Ising model on the edge-centred cubic lattice, with J₁, J₂, Y and h

The infinite edge-centred cubic lattice consists of the integer points (x, y, z) with no odd coordinate (type A) or one (type B), with metric R² = x² + y² + z². Each site has a spin σ = ±1, and H = Σ J σᵢσⱼ + Σ Y σᵢσⱼσₖσₗ − Σ h σᵢ, counting each pair once, with couplings labelled by symmetry class. Y acts on every image of the tetrahedron (0,0,0), (1,0,0), (0,1,0), (0,0,1) (2 per site).

class | R² | example | pairs per site
1 | 1 | (0,0,0) to (1,0,0), A–B | 3/2
2 | 2 | (1,0,0) to (0,1,0), B–B | 3

Bound the ground-state energy per site, E₀, for (J₁, J₂, Y, h) = (−6, 4, 1, 1), (4, 2, −1, 1) and (−5, 1, −2, 5).

With spatial averages M = ⟨σ⟩, C = ⟨σᵢσⱼ⟩ and U = ⟨σᵢσⱼσₖσₗ⟩, the energy per site is E = (3/2)J₁C₁ + 3J₂C₂ + 2YU − (1/4)hM_A − (3/4)hM_B. An inequality that holds in every state of a small cluster can be averaged over all the cluster's symmetry images. That makes it a linear constraint on these moments in any configuration, periodic or not. Below, a, b, c, … are the values on a cluster's sites, in order, and brackets give the classes of their pairs. Each step adds a constraint that the last optimum violates, and minimizes E again. The steps were picked from a wider search, with the final certificate known.

For (−6, 4, 1, 1), E = −(1/4)M_A − (3/4)M_B − 9C₁ + 12C₂ + 2U. Term by term, E ≥ −24 at the moments (M_A, M_B, C₁, C₂, U) = (1, 1, 1, −1, −1).
On the pair a (1,0,0), b (0,1,0) [types BB; in class 2], L₁ = ⟨(1−a)(1−b)⟩ = 1 − 2M_B + C₂ ≥ 0. It was −2 at the last optimum; now linear programming gives E ≥ −93/4 at (1, 0, 1, −1, −1).
On (0,0,0), (1,0,0) [types AB; in class 1], L₂ = ⟨(1−a)(1+b)⟩ = 1 − M_A + M_B − C₁ ≥ 0. It was −1; now E ≥ −23 at (0, 0, 1, −1, −1).
On the right triangle a (0,0,0), b (1,0,0), c (0,1,0) [types ABB; ab, ac in class 1; bc in 2], ⟨(b+c−a)²⟩ = 3 − 4C₁ + 2C₂ ≥ 1, as the sum is odd, so L₃ = 1 − 2C₁ + C₂ ≥ 0. It was −2; now E ≥ −57/4 at (1, 0, 0, −1, −1).
On (1,0,0), (0,1,0), (0,0,1) [types BBB; all pairs in class 2], (a+b+c)² ≥ 1 gives L₄ = 1 + 3C₂ ≥ 0. It was −2; now E ≥ −19/2 at (1, 1/3, 1/3, −1/3, −1).
The certificate is E + 19/2 = (3/8)L₁ + (9/2)L₃ + (19/8)L₄ + (1/4)(1 − M_A) + 2(1 + U), in which no term is negative. From above, a search of periodic cells suggests σ = −1 only where y ≡ 1 mod 2 (4-site cell). Per cell 2 of 6 and 8 of 12 pairs are antiparallel, which matches the optimum, so E₀ = −19/2.
Relative to the ordering energy (a uniformly random configuration’s energy minus this one’s), 19/2, the gap went 153%, 145%, 142%, 50%, 0, and dropping one constraint reopens it to 5.3% (L₁), 61% (L₃) or 50% (L₄). For general couplings the multipliers are 3h/8 on L₁, −3J₁/4 on L₃, (2J₁ + 8J₂ − h)/8 on L₄, h/4 on (1 − M_A) and 2Y on (1 + U). Varying h alone, the proof holds for 0 ≤ h ≤ 20.

For (4, 2, −1, 1), E = −(1/4)M_A − (3/4)M_B + 6C₁ + 6C₂ − 2U. With L₁ to L₄, E ≥ −21/2 at (1, 1/3, −1, −1/3, 1).
On the sites of L₂, L₅ = ⟨(1−a)(1−b)⟩ = 1 − M_A − M_B + C₁ ≥ 0. It was −4/3; now E ≥ −61/6 at (−1/3, 1/3, −1, −1/3, 1).
On the sites of L₃, (a+b+c)² ≥ 1 gives L₆ = 1 + 2C₁ + C₂ ≥ 0. It was −4/3; now E ≥ −19/3 at (1/3, 1/3, −1/3, −1/3, 1).
On the tetrahedron a (0,0,0), b (1,0,0), c (0,1,0), d (0,0,1) [types ABBB; ab, ac, ad in 1; bc, bd, cd in 2], ⟨(a+b+c+d−1)²⟩ = 5 − 2M_A − 6M_B + 6C₁ + 6C₂ ≥ 1, so L₇ = 2 − M_A − 3M_B + 3C₁ + 3C₂ ≥ 0. It was −4/3; now E ≥ −6 at (1, −1/3, −1/3, −1/3, 1).
The certificate is E + 6 = (7/8)L₄ + (21/8)L₆ + (1/4)L₇ + 2(1 − U). Take σ = −1 only where y + z ≡ 1 mod 2 (4-site cell). Per cell 4 of 6 and 8 of 12 pairs are antiparallel, which matches the optimum, so E₀ = −6.
Relative to the ordering energy, 6, the gap went 75%, 69%, 5.6%, 0, and dropping one constraint reopens it to 29% (L₄), 58% (L₆) or 5.6% (L₇). For general couplings the multipliers are (8J₂ − 2J₁ − h)/8 on L₄, (6J₁ − 3h)/8 on L₆, h/4 on L₇, 0 on (1 − M_A) and −2Y on (1 − U). Varying Y alone, the proof holds for Y ≤ 0.

For (−5, 1, −2, 5), E = −(5/4)M_A − (15/4)M_B − (15/2)C₁ + 3C₂ − 4U. With L₁ to L₇, E ≥ −27/2 at (1, 1, 1, 1, 1).
The certificate is E + 27/2 = (15/8)L₁ + (9/8)L₃ + (5/4)(1 − M_A) + (21/4)(1 − C₁) + 4(1 − U). Take σ = +1 everywhere. Per cell 0 of 6 and 0 of 12 pairs are antiparallel, which matches the optimum, so E₀ = −27/2.
Relative to the ordering energy, 27/2, dropping one constraint reopens the gap to 4.9% (L₃). Dropping just L₁ costs nothing. As C₂ = 1 + L₃ − 2(1 − C₁), and C₂ ≤ 1 always, any configuration within ε of E₀ has 1 − (8/21)ε ≤ C₂ ≤ 1.

The searches whose results were kept took 0.6 s.